Three-index conditions on a few orbitals: cyclic CH₄P₂, (8e, 8o)

The model geometry is C2, with these bond lengths in Å: each C–P 1.86; P1–P2 2.21; C–H1, C–H2 1.09; P1–H3, P2–H4 1.43. Angles: H1–C–P1 115°, H2–C–P1 118°, H3–P1–C 96°. Dihedrals: P2–C–P1–H3 90°, H1–C–P1–P2 about 113°, H2–C–P1–P2 about −110°. H is the Coulomb Hamiltonian of 8 electrons in the 8 natural orbitals of a ¹A CASSCF/cc-pVDZ solution, with 16 inner orbitals (9 a, 7 b) kept full. This finite model is defined by its integrals in double precision, and its lower bounds say nothing about the continuum.

Orbitals (C2 labels; main atomic weights):
1 (b): σ(P–H); P 3p 50%, H3/H4 1s 41%
2 (a): σ(C–P, P–H); P 3p 53%, H3/H4 1s 24%
3 (a): σ(C–P, P–H); P 3p 40%, H3/H4 1s 29%
4 (b): σ(C–P); C 2p 52%, P 3p 43%
5 (b): σ*(C–P); P 3p 49%, C 2p 40%
6 (a): σ*(C–P); P 3p 41%, C 2p 24%, C 2s 21%
7 (b): σ*(P–H); H3/H4 1s 52%, P 3p 36%
8 (a): σ*(P–H); P 3p 48%, H3/H4 1s 41%

The determinant Φ with occupations |22220000⟩ lies at −721.6485 hartree. E is H's lowest singlet eigenvalue, in millihartree (mEh) from there, and −E will be called the correlation energy. On which orbitals must T1 and T2′ be imposed to mend the DQG lower bound?

Energy bounds are rounded outwards (lower ones down, upper ones up). The gaps and percentages that follow come from the printed numbers.

⟨H⟩ is linear in the one- and two-electron density matrices (the moments), so its minimum under conditions that every state obeys is a lower bound, here certified in interval arithmetic. The minimizing moments are called the optimum. With annihilators a, occupations n = a†a and their total N, ⟨B†B⟩ ≥ 0 for any linear combination B of monomials aa (D), a†a† (Q) or a†a (G). For aaa (T1) or a†aa (T2), the three-electron terms cancel in ⟨B†B + BB†⟩ ≥ 0. T2′ is ⟨B†B + CC†⟩ ≥ 0, where C is of type a†aa and B adds single annihilators to it. The moments are spin-invariant, and obey the sum rules ⟨X(N − 8)⟩ = ⟨XS_z⟩ = 0 for X = 1 or a†a.

Full CI (900 ¹A functions) gives a state Ψ with the leading weights |22220000⟩ 0.950, |22202000⟩ 0.0078, |22111100⟩ 0.0062, |12120011⟩ 0.0046, |21211100⟩ 0.0045, |11220011⟩ 0.0044 and occupations 1.980, 1.978, 1.973, 1.968, 0.031, 0.026, 0.024, 0.021. Ψ proves E ≤ −69.3385 and is numerically exact, so a lower bound's gap to that is its own slack. DQG gives E ≥ −73.02 in 0.2 s, a gap of 3.6815 mEh, or 5.3% of the correlation energy.

Restricted to k orbitals, T1 and T2′ are matrices with one row for each operator, or k(2k² − k + 1) spin-adapted rows. The DQG optimum, with (uncertified) occupations 1.978, 1.975, 1.973, 1.966, 0.034, 0.027, 0.025, 0.022, violates them by over 10⁻⁵ on 1 of the 28 pairs, 10 of the 56 triples and 40 of the 70 quadruples of orbitals. An eigenvalue is the least value of a condition's mean square over B with coefficients of norm 1. Each line below adds the conditions on one of the most violated sets to DQG, or on all sets of a size at once, as separate matrices.
orbitals | rows | lowest eigenvalue | E ≥ | DQG gap closed
{7,8} | 14 | −0.00007 | −73.02 | 0%
{4,5,6} | 48 | −0.0011 | −73.00 | 0.5%
{5,7,8} | 48 | −0.00081 | −73.02 | 0%
{6,7,8} | 48 | −0.00072 | −73.01 | 0.3%
{1,4,5,7} | 116 | −0.0048 | −72.99 | 0.8%
{2,3,6,8} | 116 | −0.0041 | −72.99 | 0.8%
{3,4,5,6} | 116 | −0.0021 | −72.98 | 1.1%
{1,4,5,6} | 116 | −0.0019 | −72.93 | 2.4%
all pairs | 392 | – | −73.02 | 0%
all triples | 2688 | – | −72.99 | 0.8%
all quadruples | 8120 | – | −72.68 | 9.2%

Now grow the best of those quadruples, 1 [σ(P–H)], 4 [σ(C–P)] and 5, 6 [σ*(C–P)], by adding each time the orbital that exposes the lowest eigenvalue. The DQG optimum violates T1 on the set. Take B₁ = a₆↓a₆↑a₄↑ and B₂ = a₅↓a₅↑a₄↑ (braces are anticommutators).
rounded mean of | Ψ | DQG
{B₁†, B₁} = n₄↑n₆↑n₆↓ + (1−n₄↑)(1−n₆↑)(1−n₆↓) = 1 − n₄↑ − n₆↑ − n₆↓ + n₄↑n₆↑ + n₄↑n₆↓ + n₆↑n₆↓ | 0.0150 | 0.0156
{B₂†, B₂} = n₄↑n₅↑n₅↓ + (1−n₄↑)(1−n₅↑)(1−n₅↓) | 0.0027 | 0.0010
{B₁†, B₂} = [n₄↑ + (1−n₄↑)]a†₆↑a†₆↓a₅↓a₅↑ = a†₆↑a†₆↓a₅↓a₅↑ | 0.0043 | 0.0055
In the last column the cross term's size exceeds the Cauchy–Schwarz limit √(0.0156×0.0010) = 0.0039. For B = B₁ − 3B₂, ⟨B†B + BB†⟩ = 0.0156 + 9×0.0010 − 6×0.0055 = −0.0084, against 0.0135 in Ψ.
The DQG optimum violates T2′ on the set. Take B₁ = a†₅↓a₆↑a₄↑ and B₂ = a†₆↓a₅↑a₄↑.
rounded mean of | Ψ | DQG
{B₁†, B₁} = n₄↑(1−n₅↓)n₆↑ + (1−n₄↑)n₅↓(1−n₆↑) = n₅↓ − n₄↑n₅↓ + n₄↑n₆↑ − n₅↓n₆↑ | 0.0144 | 0.0149
{B₂†, B₂} = n₄↑n₅↑(1−n₆↓) + (1−n₄↑)(1−n₅↑)n₆↓ | 0.0018 | 0.0009
{B₁†, B₂} = −[n₄↑ + (1−n₄↑)]a†₆↑a†₆↓a₅↓a₅↑ = −a†₆↑a†₆↓a₅↓a₅↑ | −0.0043 | −0.0055
In the last column the cross term's size exceeds the Cauchy–Schwarz limit √(0.0149×0.0009) = 0.0037. For B = B₁ + 2B₂, ⟨B†B + BB†⟩ = 0.0149 + 4×0.0009 − 4×0.0055 = −0.0035, against 0.0044 in Ψ. With 116 rows on {1,4,5,6} (0.3 s), E ≥ −72.93: 2.4% of the DQG gap is closed.

Adding orbital 2, 3, 7 or 8 would expose an eigenvalue of −0.0022, −0.0019, −0.0041 or −0.0020, so 7 [σ*(P–H)] is next. The previous optimum violates T1 on the enlarged set. Take B₁ = a₆↑a₅↑a₁↑, B₂ = a₇↑a₆↑a₁↑ and B₃ = a₆↑a₅↑a₄↑.
rounded mean of | Ψ | optimum
{B₁†, B₁} = n₁↑n₅↑n₆↑ + (1−n₁↑)(1−n₅↑)(1−n₆↑) = 1 − n₁↑ − n₅↑ − n₆↑ + n₁↑n₅↑ + n₁↑n₆↑ + n₅↑n₆↑ | 0.00989 | 0.00589
{B₂†, B₂} = n₁↑n₆↑n₇↑ + (1−n₁↑)(1−n₆↑)(1−n₇↑) | 0.00473 | 0.00408
{B₃†, B₃} = n₄↑n₅↑n₆↑ + (1−n₄↑)(1−n₅↑)(1−n₆↑) | 0.00116 | 0.00055
{B₁†, B₂} = −[n₁↑n₆↑ − (1−n₁↑)(1−n₆↑)]a†₅↑a₇↑ = (1 − n₁↑ − n₆↑)a†₅↑a₇↑ | −0.00024 | 0.00033
{B₁†, B₃} = [n₅↑n₆↑ − (1−n₅↑)(1−n₆↑)]a†₁↑a₄↑ = −(1 − n₅↑ − n₆↑)a†₁↑a₄↑ | −0.00311 | −0.00179
{B₂†, B₃} = −[n₆↑ + (1−n₆↑)]a†₁↑a†₇↑a₅↑a₄↑ = −a†₁↑a†₇↑a₅↑a₄↑ | 0.00003 | 0.00118
For B = B₁ − B₂ + 3B₃, the last column gives ⟨B†B + BB†⟩ = 0.00589 + 0.00408 + 9×0.00055 − 2×0.00033 − 6×0.00179 − 6×0.00118 = −0.00356, against 0.00670 in Ψ.
The previous optimum violates T2′ on the enlarged set. Take B₁ = a†₇↓a₅↑a₁↑, B₂ = a†₆↓a₆↑a₄↑, B₃ = a†₅↓a₅↑a₄↑ and B₄ = a†₇↓a₅↑a₄↑, with {B₁†, B₂} = 0.
rounded mean of | Ψ | optimum
{B₁†, B₁} = n₁↑n₅↑(1−n₇↓) + (1−n₁↑)(1−n₅↑)n₇↓ = n₇↓ + n₁↑n₅↑ − n₁↑n₇↓ − n₅↑n₇↓ | 0.01929 | 0.01674
{B₂†, B₂} = n₄↑n₆↑(1−n₆↓) + (1−n₄↑)(1−n₆↑)n₆↓ | 0.00810 | 0.00651
{B₃†, B₃} = n₄↑n₅↑(1−n₅↓) + (1−n₄↑)(1−n₅↑)n₅↓ | 0.00251 | 0.00242
{B₄†, B₄} = n₄↑n₅↑(1−n₇↓) + (1−n₄↑)(1−n₅↑)n₇↓ | 0.00267 | 0.00178
{B₁†, B₃} = −[n₅↑ + (1−n₅↑)]a†₁↑a†₅↓a₇↓a₄↑ = −a†₁↑a†₅↓a₇↓a₄↑ | −0.00106 | −0.00155
{B₁†, B₄} = [n₅↑(1−n₇↓) − (1−n₅↑)n₇↓]a†₁↑a₄↑ = (n₅↑ − n₇↓)a†₁↑a₄↑ | −0.00402 | −0.00365
{B₂†, B₃} = [n₄↑ + (1−n₄↑)]a†₅↓a†₆↑a₆↓a₅↑ = a†₅↓a†₆↑a₆↓a₅↑ | −0.00403 | −0.00374
{B₂†, B₄} = −[n₄↑ + (1−n₄↑)]a†₆↑a†₇↓a₆↓a₅↑ = −a†₆↑a†₇↓a₆↓a₅↑ | 0.00004 | 0.00036
{B₃†, B₄} = −[n₄↑n₅↑ − (1−n₄↑)(1−n₅↑)]a†₇↓a₅↓ = (1 − n₄↑ − n₅↑)a†₇↓a₅↓ | 0.00029 | −0.00061
For B = B₁ + 2B₂ + 4B₃ + 2B₄, the last column gives ⟨B†B + BB†⟩ = 0.01674 + 4×0.00651 + 16×0.00242 + 4×0.00178 − 8×0.00155 − 4×0.00365 − 16×0.00374 + 8×0.00036 − 16×0.00061 = −0.00510, against 0.01845 in Ψ. With 230 rows on {1,4,5,6,7} (0.4 s), E ≥ −72.89: 3.5% of the DQG gap is closed.

Adding orbital 2, 3 or 8 would expose an eigenvalue of −0.0030, −0.0030 or −0.0027, so 2 [σ(C–P, P–H)] is next. The previous optimum violates T1 on the enlarged set. For B = a₅↑a₄↑a₂↑, {B†, B} = n₂↑n₄↑n₅↑ + (1−n₂↑)(1−n₄↑)(1−n₅↑) = 1 − n₂↑ − n₄↑ − n₅↑ + n₂↑n₄↑ + n₂↑n₅↑ + n₄↑n₅↑ has the mean 0.0014 in Ψ, but −0.0005 in that optimum.
The previous optimum violates T2′ on the enlarged set. Take B₁ = a†₁↓a₆↑a₄↑, B₂ = a†₂↓a₅↑a₁↑ and B₃ = a†₁↓a₅↑a₂↑, with {B₁†, B₂} = 0.
rounded mean of | Ψ | optimum
{B₁†, B₁} = (1−n₁↓)n₄↑n₆↑ + n₁↓(1−n₄↑)(1−n₆↑) = n₁↓ − n₁↓n₄↑ − n₁↓n₆↑ + n₄↑n₆↑ | 0.01282 | 0.01355
{B₂†, B₂} = n₁↑(1−n₂↓)n₅↑ + (1−n₁↑)n₂↓(1−n₅↑) | 0.00862 | 0.00775
{B₃†, B₃} = (1−n₁↓)n₂↑n₅↑ + n₁↓(1−n₂↑)(1−n₅↑) | 0.00763 | 0.00471
{B₁†, B₃} = [(1−n₁↓) + n₁↓]a†₄↑a†₆↑a₅↑a₂↑ = a†₄↑a†₆↑a₅↑a₂↑ | 0.00661 | 0.00742
{B₂†, B₃} = −[n₅↑ + (1−n₅↑)]a†₁↑a†₁↓a₂↓a₂↑ = −a†₁↑a†₁↓a₂↓a₂↑ | −0.00280 | −0.00260
For B = 2B₁ − B₂ − 4B₃, the last column gives ⟨B†B + BB†⟩ = 4×0.01355 + 0.00775 + 16×0.00471 − 16×0.00742 − 8×0.00260 = −0.00221, against 0.05382 in Ψ. With 402 rows on {1,2,4,5,6,7} (0.7 s), E ≥ −72.79: 6.2% of the DQG gap is closed.

Adding orbital 3 or 8 would expose an eigenvalue of −0.0046 or −0.0046, so 3 [σ(C–P, P–H)] is next. With 644 rows on {1,2,3,4,5,6,7} (2.4 s), E ≥ −71.228: 49% of the DQG gap is closed.

Orbital 8 [σ*(P–H)] comes last. With 968 rows on {1,2,3,4,5,6,7,8} (5.4 s), E ≥ −69.4468: 97% of the DQG gap is closed, and 0.1083 mEh (0.16% of the correlation energy) is left.

Leaving one orbital out loses part of the full gain, from DQG to T1 and T2′ on all orbitals:
orbital | occupation in Ψ | E ≥ | share of the full gain lost
1 [σ(P–H)] | 1.980 | −71.326 | 53%
2 [σ(C–P, P–H)] | 1.978 | −71.45 | 56%
3 [σ(C–P, P–H)] | 1.973 | −71.53 | 58%
4 [σ(C–P)] | 1.968 | −71.40 | 55%
5 [σ*(C–P)] | 0.031 | −71.028 | 44%
6 [σ*(C–P)] | 0.026 | −71.45 | 56%
7 [σ*(P–H)] | 0.024 | −70.627 | 33%
8 [σ*(P–H)] | 0.021 | −71.228 | 50%

So 7 of the 8 orbitals, with 67% of the rows, bring 50% of what all 8 gain.